Order of two Bloch levels at X in a face-centred cubic lattice with space group Fd3̄m

A particle in the infinite continuum has H = −∇² + V, with

V = 2.5 C₁ + 0.4 C₂
C₁ = sin(x + y) sin z + cos(x − y) cos z
C₂ = cos(3x + y + z) + cos(3x + y − z) + cos(3x − y + z) − cos(3x − y − z) + cyclic

Lengths are in units of a/2π and energies of (2πħ/a)²/2m, for a cube of side a. Reciprocal vectors G = (h, j, l) have integer entries that are all even or all odd, and |G|² = h² + j² + l².

At Bloch vector k = (1, 0, 0), sector A is even under (x, y, z) → (−x, −z, −y), and odd under (x + π/2, −z, y + π/2). Sector B is odd under (−x + π/2, z, −y + π/2) and (−x + π/2, −y + π/2, z). Bound their lowest levels, E_A and E_B, and Δ = E_B − E_A. “+ cyclic” adds the two images, under x → y → z → x, of all the terms before it in its sum.

Bounds are rounded outwards (lower ones down, upper ones up), and each term in a sum's upper bound is rounded up. Percentages, and bounds on Δ for this V, come from the printed numbers.

Term by term V ≥ −(2.5×2 + 0.4×12) = −9.8, and subdividing the cell proves V ≥ v = −4.91.

Sector A has symmetrized waves of kinetic energy 2, 5, 6, …, of which seven are needed.

function | kinetic energy t | mean square
f₁ = cos(y + z) + sin(y − z) | 2 | 1
f₂ = cos x cos 2y − sin x cos 2y + cos x cos 2z + sin x cos 2z | 5 | 1
f₃ = sin x sin(2y + 2z) + cos x sin(2y − 2z) | 9 | 1/2
f₄ = cos 3x cos 2y + sin 3x cos 2y + cos 3x cos 2z − sin 3x cos 2z | 13 | 1
f₅ = sin 3x sin(2y + 2z) − cos 3x sin(2y − 2z) | 17 | 1/2
f₆ = cos x sin 4y − sin x sin 4y − cos x sin 4z − sin x sin 4z | 17 | 1
f₇ = cos x cos(4y + 2z) + sin x cos(4y − 2z) + cos x cos(2y + 4z) − sin x cos(2y − 4z) | 21 | 1

C₁f₁ = (1/2) f₂ + (1/2) f₃
C₂f₁ = f₂ + f₄ − f₅ + f₆ + f₇
Vf₁ = 1.65 f₂ + 1.25 f₃ + 0.4 f₄ − 0.4 f₅ + 0.4 f₆ + 0.4 f₇

So f₁ has energy θ = 2, and squared couplings (after normalization) w₂ = 1.65² = 2.7225, w₃ = 1.25²/2 = 0.78125, w₄ = 0.4² = 0.16, w₅ = 0.4²/2 = 0.08, w₆ = 0.4² = 0.16 and w₇ = 0.4² = 0.16. W = V − v is nonnegative with mean 4.91 in f₁, so Cauchy–Schwarz gives W ≥ |Wf₁⟩⟨Wf₁|/⟨f₁, Wf₁⟩ (Aronszajn). This rank-one term lifts the lowest level of −∇² + v from −2.91 to at least E, for any E between that and the next level, 0.09, at which Σ w/(t + v − E) ≤ 4.91²/(E + 2.91) − 4.91. At E = −0.48 the left side is 2.7225/0.57 + 0.78125/4.57 + 0.16/8.57 + 0.24/12.57 + 0.16/16.57 ≤ 4.777 + 0.171 + 0.019 + 0.020 + 0.010 = 4.997 and the right is at least 5.011, so E_A ≥ −0.48. V averages 0 in f₂, so f₁ + u f₂ has energy (2 + 3.3 u + 5 u²)/(1 + u²), and u = −0.44 gives E_A ≤ 1.28.

Sector B starts at t = 1, 2, 5, …, of which nine are needed.

function | t | mean square
g₁ = cos x − sin x | 1 | 1
g₂ = sin(y + z) − cos(y − z) | 2 | 1
g₃ = sin 2x sin(y + z) − sin 2x cos(y − z) | 6 | 1/2
g₄ = cos 2x sin(y + z) + cos 2x cos(y − z) | 6 | 1/2
g₅ = cos(3y + z) + sin(3y − z) + cos(y + 3z) − sin(y − 3z) | 10 | 2
g₆ = [cos(3y + z) − sin(3y − z) + cos(y + 3z) + sin(y − 3z)] cos 2x | 14 | 1
g₇ = [cos(3y + z) + sin(3y − z) + cos(y + 3z) − sin(y − 3z)] sin 2x | 14 | 1
g₈ = sin 4x sin(y + z) + sin 4x cos(y − z) | 18 | 1/2
g₉ = cos 4x sin(y + z) − cos 4x cos(y − z) | 18 | 1/2

C₁g₁ = −(1/2) g₂ + (1/2) g₃ + (1/2) g₄
C₂g₁ = −g₃ + g₄ + g₅ + g₆ − g₇ − g₈ − g₉
Vg₁ = −1.25 g₂ + 0.85 g₃ + 1.65 g₄ + 0.4 g₅ + 0.4 g₆ − 0.4 g₇ − 0.4 g₈ − 0.4 g₉

Here θ = 1, and w₂ = 1.25² = 1.5625, w₃ = 0.85²/2 = 0.36125, w₄ = 1.65²/2 = 1.36125, w₅ = 0.4²×2 = 0.32, w₆ = 0.4² = 0.16, w₇ = 0.4² = 0.16, w₈ = 0.4²/2 = 0.08 and w₉ = 0.4²/2 = 0.08. Now W has mean 4.91, and E = −2.99 lies between −3.91 and −2.91. The sum is 1.5625/0.08 + 1.7225/4.08 + 0.32/8.08 + 0.32/12.08 + 0.16/16.08 ≤ 19.532 + 0.423 + 0.040 + 0.027 + 0.010 = 20.032, against 4.91²/0.92 − 4.91 ≥ 21.294, so E_B ≥ −2.99. V averages 0 in g₂, so g₁ + u g₂ has energy (1 − 2.5 u + 2 u²)/(1 + u²), and u = 0.68 gives E_B ≤ 0.16.

So far −4.27 ≤ Δ ≤ 0.64, which leaves the order open. Now let P project on a sector's n functions of least kinetic energy, listed above or not. Ritz's upper bound ignores the rest. Schur's lower bound keeps the couplings to them, but lowers V to −4.91 among them. Aronszajn's lowers W = V + 4.91 ≥ 0 to WP(PWP)⁻¹PW, and also bounds the second level, which Temple's inequality needs.

sector | n | Ritz (upper) | Schur | Aronszajn | Temple | (upper − best lower)/splitting | time
A | 1 | 2.00 | −0.92 | −0.48 | no bound | 201% | 4 ms
A | 3 | 1.20 | 0.89 | 0.91 | 0.47 | 24% | 4 ms
A | 8 | 1.065 | 1.031 | 1.032 | 0.915 | 2.7% | 4 ms
A | 19 | 1.0393 | 1.0381 | 1.0381 | 1.0301 | 0.097% | 5 ms
A | 43 | 1.038296 | 1.038281 | 1.038281 | 1.038088 | 0.0012% | 9 ms
B | 1 | 1.00 | −3.32 | −2.99 | no bound | 324% | 4 ms
B | 3 | 0.11 | −0.71 | −0.57 | −2.24 | 55% | 4 ms
B | 8 | −0.126 | −0.230 | −0.220 | −0.487 | 7.6% | 5 ms
B | 18 | −0.1920 | −0.1954 | −0.1954 | −0.2171 | 0.28% | 6 ms
B | 40 | −0.194738 | −0.194821 | −0.194820 | −0.195972 | 0.0066% | 9 ms
B | 88 | −0.19481346 | −0.19481359 | −0.19481359 | −0.19481648 | 1.1×10⁻⁵% | 20 ms

Hence −1.23310959 ≤ Δ ≤ −1.23309446, and B is lower. Among all the levels at this k (uncertified), E_A is shared by bands 3 and 4 and E_B is shared by bands 1 and 2.

First-order perturbation theory gives Δ = −1. Second order gives 2 − 2.7225/3 − 0.78125/7 − 0.16/11 − 0.24/15 − 0.16/19 ≈ 0.942 for A, which is provably too low, by about 7.8% of |Δ|. For B it gives 1 − 1.5625/1 − 1.7225/5 − 0.32/9 − 0.32/13 − 0.16/17 ≈ −0.977, which is provably too low, by about 63% of |Δ|.

By Hellmann–Feynman, ⟨C⟩ is a level's slope in that term's amplitude. Every term has mean 0 in f₁ and g₁. The means in the converged states are uncertified, and the last column is proved.

term | mean in state A | in state B | Δ without the term
C₁ | −0.51 | −0.64 | [−1.01, −1.00]
C₂ | −1.21 | −0.49 | [−1.59, −1.58]